3 particles with the Riesz repulsion 1/r² in a periodic 3D cell

3 identical classical particles lie in a periodic cell of volume 3, which is the primitive cell of an fcc lattice. They and their images interact by v(r) = 1/r², in a uniform neutralizing background. Enclose e₀, the least value of the energy per particle e.

Bounds, including those on the frustration, are rounded outwards (lower ones down, upper ones up). Gaps come from the printed bounds.

The edges are 1.619, 1.619, 1.619, and the wave exp(2πik·x) with indices (n₁ n₂ n₃) has k² = q/5.241, where q = 3n₁² + 3n₂² + 3n₃² − 2n₁n₂ − 2n₁n₃ − 2n₂n₃. Take Ewald's split v = s + w with s = ∫ exp(−τr²) dτ over τ > π, and let a hat denote the Fourier transform. Then e = b + ½ Σ s(r) + ½ Σ m ŵ(k). The first sum is over a particle's partners and images, averaged over particles, and the second over k ≠ 0, with m = |Σ exp(2πik·x)|²/9. The constant is b = [−ŝ(0) − w(0)]/2 = −4.7124. Both sums are nonnegative, and a particle's own images give 0.000608, so e₀ ≥ −4.712.

A Bravais lattice fits if its reciprocal basis has integer indices with determinant ±3. The best found are:
basis | q | first three r (partners) | ½ Σ s | ½ Σ m ŵ | e, at most
(1 0 0) (1 1 2) (0 1 −1) | 3, 8, 8 | 0.935 (6), 1.322 (2), 1.619 (18) | 0.2241 | 0.2594 | −4.228
(1 0 1) (0 1 1) (1 1 −1) | 4, 4, 11 | 0.763 (2), 1.207 (8), 1.526 (2) | 0.305 | 0.218 | −4.189
(1 0 0) (0 1 0) (1 1 3) | 3, 3, 19 | 0.54 (2), 1.079 (2), 1.428 (8) | 1.40 | 0.59 | −2.72
The best of 303 numerical descents is lower by 0.163. Its fractional coordinates are about (0 0 0), (0.25 0.25 0.25), (0.75 0.75 0.75). A particle's nearest partners average 5.33 at 0.99 and 4 at 1.14, and its verified energy gives e₀ ≤ −4.391.

Following Delsarte and Yudin, move a function g(x) = Σ g_k cos(2πk·x)/3 from the first sum to the second. Both stay nonnegative if g lies below s summed over images and g_k ≥ −ŵ(k), and the bound rises by [g₀ − g(0)]/2. Linear programs find g, and Taylor bounds on boxes prove the inequality. Gaps are relative to the 0.321 between b and the upper bound. Unused waves have g_k = 0, so their ½ Σ m ŵ is dropped, which is listed for the best trial on the same scale. The relaxed (dual) optimum can give an unused wave an impossible m ≤ −0.002, and the first with k² < 5.5 is named.
q up to | waves | lower bound | gap | dropped | violated | seconds
3 | 8 | −4.582 | 60% | 20% | – | 0.09
4 | 14 | −4.480 | 28% | 9.6% | – | 0.09
12 | 58 | −4.449 | 18% | under 0.1% | – | 0.1
19 | 88 | −4.449 | 18% | under 0.1% | – | 0.1
24 | 136 | −4.449 | 18% | under 0.1% | – | 0.1
So −4.449 ≤ e₀ ≤ −4.391.

The waves of the best certificate, with m averaged over those related by symmetry (uncertified; 0 means zero within the solvers' tolerance):
indices | number | q | k | ŵ | ŵ + g_k | m, relaxed | m, trial
(1 1 1) | 8 | 3 | 0.757 | 0.240 | 0.128 | 0 | 0.11
(1 1 0) | 6 | 4 | 0.874 | 0.103 | 0 | 0.33 | 0.11
(2 1 1) | 12 | 8 | 1.235 | 0.00498 | 0 | 1 | 1
(2 2 1) | 24 | 11 | 1.449 | 0.000612 | 0.00029 | 0 | 0.11
(2 2 2) | 8 | 12 | 1.513 | 0.000309 | 0 | 0.33 | 0.11
(2 2 0) | 6 | 16 | 1.747 | 2.14×10⁻⁵ | 0 | 1 | 1
(3 2 2) | 24 | 19 | 1.904 | 3.00×10⁻⁶ | 0.00027 | 0 | 0.11
(3 2 1) | 24 | 20 | 1.953 | 1.57×10⁻⁶ | 0 | 0.33 | 0.11
(3 3 2) | 24 | 24 | 2.140 | 1.20×10⁻⁷ | 0 | 1 | 1
Over all waves, and from unrounded values, the trial's ½ Σ (ŵ + g_k) m is over 99% of the gap, with 99% from (1 1 1), and its pairs' s − g is the rest.

The infinite fcc crystal has e = −4.537. This cell provably frustrates it, by between 0.088 and 0.15 per particle.